A quadrilateral in the magnetic field B = 3

The vertices are (0, 0), (3, 1), (5, 2) and (1, 3). Bound the lowest eigenvalue λ₁ of the continuum (−i∇ − A)², with curl A = B and hard walls.

Bounds, including that on |A|, are rounded outwards (lower ones down, upper ones up). Percentages come from the printed bounds.

The flux is 3×7/2π = 3.34 quanta. Take A = B(0.1x − 0.7y + 1, 0.3x − 0.1y − 0.3).

corner | A/B | squared
(0, 0) | (1, −0.3) | 1.09
(3, 1) | (0.6, 0.5) | 0.61
(5, 2) | (0.1, 1) | 1.01
(1, 3) | (−1, −0.3) | 1.09

So |A| ≤ 1.05B, and by the triangle inequality no √λₙ moves faster than 1.05 per unit of B. If the bound so carried for level n exceeds Ritz value n − 1, Lehmann–Goerisch restores tight lower bounds below n. Each step thus spends at least one level. At B = 0, where Lehmann–Goerisch starts the chain from Liu's bound on a higher level, 3.5516 ≤ λ₁ ≤ 3.5517. Each row carries one bound to the next field, checks it against the Ritz value below it, and encloses λ₁ there.

at the old B | new B | carried bound | Ritz | λ₁
λ₂₅ ≥ 57.44 | 0.1 | (√57.44 − 0.105)² ≥ 55.85 | λ₂₄ ≤ 54.00 | 3.552 to 3.553
λ₂₄ ≥ 53.47 | 0.12 | (√53.47 − 0.021)² ≥ 53.16 | λ₂₃ ≤ 52.46 | 3.552 to 3.553
λ₂₂ ≥ 51.10 | 0.26 | (√51.10 − 0.147)² ≥ 49.01 | λ₂₁ ≤ 48.21 | 3.557 to 3.558
λ₂₁ ≥ 47.79 | 0.28 | (√47.79 − 0.021)² ≥ 47.50 | λ₂₀ ≤ 46.62 | 3.558 to 3.559
λ₂₀ ≥ 46.09 | 0.3 | (√46.09 − 0.021)² ≥ 45.80 | λ₁₉ ≤ 45.09 | 3.559 to 3.560
λ₁₉ ≥ 44.72 | 0.44 | (√44.72 − 0.147)² ≥ 42.77 | λ₁₈ ≤ 42.14 | 3.568 to 3.569
λ₁₇ ≥ 41.12 | 0.62 | (√41.12 − 0.189)² ≥ 38.73 | λ₁₆ ≤ 38.19 | 3.585 to 3.586
λ₁₆ ≥ 37.94 | 0.7 | (√37.94 − 0.084)² ≥ 36.91 | λ₁₅ ≤ 36.53 | 3.595 to 3.596
λ₁₅ ≥ 36.20 | 0.9 | (√36.20 − 0.21)² ≥ 33.71 | λ₁₄ ≤ 33.51 | 3.623 to 3.624
λ₁₄ ≥ 33.25 | 1 | (√33.25 − 0.105)² ≥ 32.05 | λ₁₃ ≤ 31.82 | 3.640 to 3.641
λ₁₃ ≥ 31.58 | 1.06 | (√31.58 − 0.063)² ≥ 30.87 | λ₁₂ ≤ 30.75 | 3.650 to 3.651
λ₁₂ ≥ 30.54 | 1.3 | (√30.54 − 0.252)² ≥ 27.81 | λ₁₁ ≤ 27.52 | 3.700 to 3.701
λ₁₁ ≥ 27.42 | 1.46 | (√27.42 − 0.168)² ≥ 25.68 | λ₁₀ ≤ 25.47 | 3.739 to 3.740
λ₁₀ ≥ 25.39 | 1.62 | (√25.39 − 0.168)² ≥ 23.72 | λ₉ ≤ 23.61 | 3.782 to 3.783
λ₉ ≥ 23.51 | 1.9 | (√23.51 − 0.294)² ≥ 20.74 | λ₈ ≤ 20.49 | 3.867 to 3.868
λ₈ ≥ 20.45 | 1.98 | (√20.45 − 0.084)² ≥ 19.69 | λ₇ ≤ 19.53 | 3.894 to 3.895
λ₇ ≥ 19.50 | 2.3 | (√19.50 − 0.336)² ≥ 16.64 | λ₆ ≤ 16.45 | 4.011 to 4.012
λ₆ ≥ 16.42 | 2.56 | (√16.42 − 0.273)² ≥ 14.28 | λ₅ ≤ 14.11 | 4.118 to 4.119
λ₅ ≥ 14.10 | 2.78 | (√14.10 − 0.231)² ≥ 12.41 | λ₄ ≤ 12.23 | 4.217 to 4.218
λ₄ ≥ 12.22 | 3 | (√12.22 − 0.231)² ≥ 10.65 | λ₃ ≤ 9.251 | 4.32368 to 4.32370

After 20 steps with 626 quintic functions (6.2 s), 4.32368 ≤ λ₁ ≤ 4.32370, a width of 0.0026% of the magnetic shift, which is about 4.32370 − 3.5516 = 0.7721. Also 6.569 ≤ λ₂ ≤ 6.570 and 9.250 ≤ λ₃ ≤ 9.251. The Landau bound λ₁ ≥ B reaches 69% of λ₁, and the diamagnetic bound, which is the field-free 3.5516, reaches 82%. Uncertified, the field-free state has the position covariance C ≈ [0.283, 0.033; 0.033, 0.150], so its shift B² det C/tr C ≈ 0.860 in the best linear gauge is 1.11 times the true one.